The lowest ²S level of Ar¹⁵⁺, by projecting the repulsion

Ar¹⁵⁺ has three electrons around a clamped point nucleus of charge Z = 18. In the continuum, H = Σᵢ(pᵢ²/2 − 18/rᵢ) + Σᵢ<ⱼ 1/rᵢⱼ hartree. The sector ²S has spin 1/2, L = 0 and even parity, with multiplets at E₁ ≤ E₂ ≤ …. Enclose E₁.

Bounds and ranges are rounded outwards (lower ends down, upper ends up), with the blocks' levels rounded down. The shares kept and each step's gap come from the printed numbers.

Without repulsion the orbitals lie at −162/n², and ²S begins with 1s²2s at −364.5; 1s²3s at −342. So E₁ ≥ −364.5. As Z → ∞ the lowest level becomes 1s²2s. The hydrogenic Slater integrals of 1s²2s, in units of Z, are F⁰ = 5/8 for 1s²; F⁰ = 17/81, G⁰ = 16/729 for 1s2s.

For a projector P on pair functions, Cauchy–Schwarz gives 1/r₁₂ ≥ P(P r₁₂ P)⁻¹P (Bazley). With a single function this replaces ⟨1/r₁₂⟩ by 1/⟨r₁₂⟩. At Z = 18 the three pairs of 1s²2s ²S are:
pair | number | ⟨1/r₁₂⟩ | ⟨r₁₂⟩ | share kept
1s² ¹S | 1 | F⁰ = 11.25 | 0.1215 | 73%
1s2s ³S | 3/2 | F⁰ − G⁰ = 3.383 | 0.3479 | 85%
1s2s ¹S | 1/2 | F⁰ + G⁰ = 4.173 | 0.3428 | 70%
Summed over pairs, that keeps 14.0 of a repulsion of 18.4.

Let P cover all pairs from 1s–2s, so that an electron outside this set feels no repulsion. Lower all omitted orbitals of each l to the first of them, written for instance ≥3s (Fox). This comparison Hamiltonian splits into blocks. The inner block, with all three in the set, has two states, starting at −350.200. The others have infinitely degenerate levels. Here are the lowest few, one for each symmetry of the core, which is named by its largest component:
1s² ¹S + ≥3s: −315.521 − 162/9 ≥ −333.521
1s + ≥2p, ≥2p: −162.000 − 162/4 − 162/4 ≥ −243.000
No such block undercuts −350.200, so E₁ ≥ −350.200.

Next we add hydrogenic shells or compact orbitals r^(l+j) exp(−36r), j = 0, 1, …, whose one-electron levels are also replaced by lower bounds. Compact (1,1) means one s and one p in all. At each step E₁ lies above the lesser of the two block columns, and below full CI in the same orbitals, all verified in interval arithmetic. Gaps are relative to 18.007, the best CI energy's rise above −364.5, and times leave out the integrals and the other moves.
step | added | states | inner block's lowest level | lowest other block | CI | gap | seconds | other moves tried, and their gaps
1 | 1s–2s | 2 | −350.200 | ¹S + ≥3s at −333.521 | −346.117 | 23% | 0.03 | –
2 | compact (1,1) | 11 | −347.992 | ¹S + ≥3s at −331.661 | −346.190 | 10% | 0.01 | 3s: 20%
3 | compact (2,2,1) | 44 | −347.341 | ¹S + ≥3s at −331.287 | −346.286 | 5.9% | 0.02 | 3s: 8.2%
4 | compact (3,3,2,1) | 144 | −347.029 | ¹S + ≥3s at −331.173 | −346.353 | 3.8% | 0.04 | 3s: 4.5%; 2p: 5.3%
5 | compact (5,4,3,2) | 431 | −346.813 | ¹S + ≥3s at −331.116 | −346.436 | 2.1% | 0.09 | 3s: 2.8%; 2p: 3.4%
6 | compact (7,6,5,4,3) | 1874 | −346.677 | ¹S + ≥3s at −331.052 | −346.476 | 1.1% | 0.2 | 3s: 1.7%; 2p: 1.9%
7 | 3s | 2050 | −346.669 | ¹S + ≥4s at −323.177 | −346.493 | 0.98% | 0.2 | 2p: 1.1%
8 | 2p | 2309 | −346.661 | ¹S + ≥4s at −323.177 | −346.493 | 0.93% | 0.2 | 4s: 0.96%
Thus −346.661 ≤ E₁ ≤ −346.493, from step 8.

These diagnostics are uncertified, and use unrounded values. The last CI state's repulsion of 17.6 comes mainly from the pair symmetries below. The fourth column is the share that the projection misses in each step's own CI state. The last is how far the lowest inner level, whichever state that then is, falls if this symmetry's repulsion is dropped.
symmetry | pairs | repulsion | missed at steps 1–8 | fall
¹S | 1.50 | 12.9 | 25%, 7.0%, 3.7%, 2.5%, 1.9%, 1.2%, 1.2%, 1.2% | 12.9
³S | 1.50 | 4.75 | 15%, 8.5%, 4.4%, 2.1%, 0.84%, 0.19%, 0.17%, 0.042% | 4.85
In all 0.16 is missed, 99% of it in ¹S pairs, against a last gap of 0.168. Traces aside, the CI state (in brackets, the inner block's) has 3.000 (3.000) s electrons, and in unscreened orbitals it includes 99.1% (99.0%) 1s²2s and 0.63% (0.61%) 1s²3s.

The ²S continuum starts at the lowest ¹S level of Ar¹⁶⁺, which a separate calculation puts in [−312.91, −312.90]. So E₁ is bound by 33.58 to 33.77 hartree (913.7 to 919.0 eV). With the inner block's next level in place of its lowest, the lower bound on E₂ first clears −346.493 at step 1, with −333.521, and reaches −327.795 at step 8, which proves E₂ − E₁ ≥ 18.698.

Beyond first order, Δ = E₁ + (9/8)Z² − 1.02281Z lies in [−0.572, −0.403]. Projection and CI at other charges give:
Si¹¹⁺, Z = 14 (1s–4s, 2p + 25 compact): E₁ in [−206.712, −206.587], Δ in [−0.532, −0.406]
Fe²³⁺, Z = 26 (1s–3s, 2p + 25 compact): E₁ in [−734.556, −734.310], Δ in [−0.650, −0.403]